The ground-state spin of Fe₇ as a sulfide-bridged trigonal prism with one end capped

Sites 1, 5, 6, 7 are Fe³⁺ (s = 5/2); sites 2, 3, 4 are Fe²⁺ (s = 2). H = Σ J Sᵢ·Sⱼ over 12 bonds (model values, cm⁻¹):
J = 200 on 5–6, 5–7, 6–7
J = 150 on 1–2, 1–3, 1–4, 2–3, 2–4, 2–5, 3–4, 3–6, 4–7
Without diagonalizing, which total spin from 0 to 16 has the least energy E(S)? M is the total Sᶻ.

Bounds, including those in the coupled state's steps, are rounded outwards (lower ones down, upper ones up) unless marked “about”. Differences and the percentage come from the printed bounds.

Lieb–Mattis fails on the loop 1–2–3–1, with its 3 antiferromagnetic bonds. A best collinear state turns 3, 4, 5 down and frustrates 1–2, 3–4, 6–7, for an energy −10050 + 2×2600 = −4850 and |M| = 3.

S(A) sums the spins on the sites A, and a ⊗ b → c gives the sizes of two spins and of their sum. In a coupled state Sᵢ acts as gᵢS(A) (projection theorem), with g = 1 at first. Joining A to B adds the energy K times the product S(A)·S(B), where K = Σ J gᵢgⱼ over the bonds between them:
  Align S(1,6) to 5: g = 1/2.
  Align S(4,5) to 9/2: g = 4/9 for s = 2 and 5/9 for s = 5/2.
  S₂ with S(4,5), 2 ⊗ 9/2 → 5/2: product (8.75 − 6 − 24.75)/2 = −11, K = 150×(4/9) + 150×(5/9) = 150, energy −1650; g scales by (6 − 11)/8.75 = −4/7 and 11/7.
  S(2,4,5) with S₇, 5/2 ⊗ 5/2 → 2: product (6 − 8.75 − 8.75)/2 = −5.75, K = 150×(44/63) + 200×(55/63) = 17600/63, energy < −1606.349; g scales by 1/2 and 1/2.
  S(1,6) with S₃, 5 ⊗ 2 → 3: product (12 − 30 − 6)/2 = −12, K = 2×150×(1/2) = 150, energy −1800; g scales by (30 − 12)/12 = 3/2 and −1/2.
  S(1,3,6) with S(2,4,5,7), 3 ⊗ 2 → 1: product (2 − 12 − 6)/2 = −8, K = 150×(−2/7)×(3/4) + 150×(22/63)×(3/4) + 150×(−1/2)×(−2/7) + 150×(−1/2)×(22/63) + 200×(55/126)×(3/4) + 200×(1/2)×(3/4) = 1000/7, energy −8000/7.
So min E ≤ −1650 − 1606.349 − 1800 − 8000/7 < −6199.2, with S = 1. A matrix-product state certifies E(1) ≤ −6600.2. Any sector with a lower bound above that is out.

Split H − 725M into solvable pieces, whose minima add up to a lower bound. M′ is a piece's own M:
  150 S₂·S₅ − 225M′ is least at 2 ⊗ 5/2 → 1/2: 150×(−7) − 225×(1/2) = −1162.5; likewise S₃·S₆ and S₄·S₇
  100 S(5,6,7)² − 500M′ is least at spin 3/2: 100×3.75 − 500×(3/2) = −375
  75 S(1,2,3,4)² − 500M′ is least at spin 5/2: 75×8.75 − 500×(5/2) = −593.75
The pieces' fields total 500 on 1; 500 + 225 = 725 on 2…7. The field missing on single spins costs at most 225×(5/2) = 562.5. Subtract the squares' s(s+1) terms, 4631.25. The sum is −3×1162.5 − 375 − 593.75 − 562.5 − 4631.25 = −9650, so at M = S, E(S) ≥ −9650 + 725S. That reaches −6600.2 at S ≈ 4.21, and excludes S ≥ 5.

A moment bound minimizes ⟨H⟩ requiring only ⟨O†O⟩ ≥ 0 for spin polynomials O of a given degree (at degree 3, scalars and vectors on connected sites), and that S² acts as S(S+1) in the moments used. Optimality adds two facts about a sector's lowest state: ⟨[H, Sᵢ·Sⱼ×Sₖ]⟩ = 0, and ⟨[O, [H, O]]⟩ ≥ 0 for O = Σ c Sᵢ·Sⱼ. Certified bounds on E(S) (costs are for S = 1), with a dash where one wasn't run:
S | multiplets | degree 1 (6 moments, <0.1 s) ≥ | degree 2 (56, <0.1 s) ≥ | + optimality (56, 0.1 s) ≥ | + degree 3 (286, 0.3 s) ≥ | trial ≤
0 | 381 | −7619.1 | −6699.5 | −6670.7 | −6549.7 | −6502.2
1 | 1090 | −7722.0 | −6754.9 | −6723.4 | −6621.4 | −6600.2
2 | 1650 | −7620.1 | −6669.2 | −6632.5 | −6540.7 | −6505.7
3 | 1995 | −7375.6 | −6409.6 | – | – | –
4 | 2105 | −6991.7 | −5988.7 | – | – | –
The spins not listed are already excluded.

Degree 1 removes none; degree 2 removes S = 3 and 4; optimality removes none; degree 3 removes S = 0 and 2. E(1) is enclosed to 21.2 cm⁻¹ (0.32% of 6600.2). So the ground state has S = 1, and not the collinear 3. The lowest level of another spin lies between −6549.7 + 6600.2 = 50.5 and −6505.7 + 6621.4 = 115.7 cm⁻¹ higher. In H − hM, no higher spin crosses before h = −6540.7 + 6600.2 = 59.5 cm⁻¹, about 64 T at g = 2 (0.9337 cm⁻¹ per tesla).

Uncertified mean ⟨Sᶻᵢ⟩ at M = S = 1 in the last relaxation (trial state in brackets): 1.69 (1.69) on {1}, −0.36 (−0.36) on {2,3,4}, 0.13 (0.13) on {5,6,7}.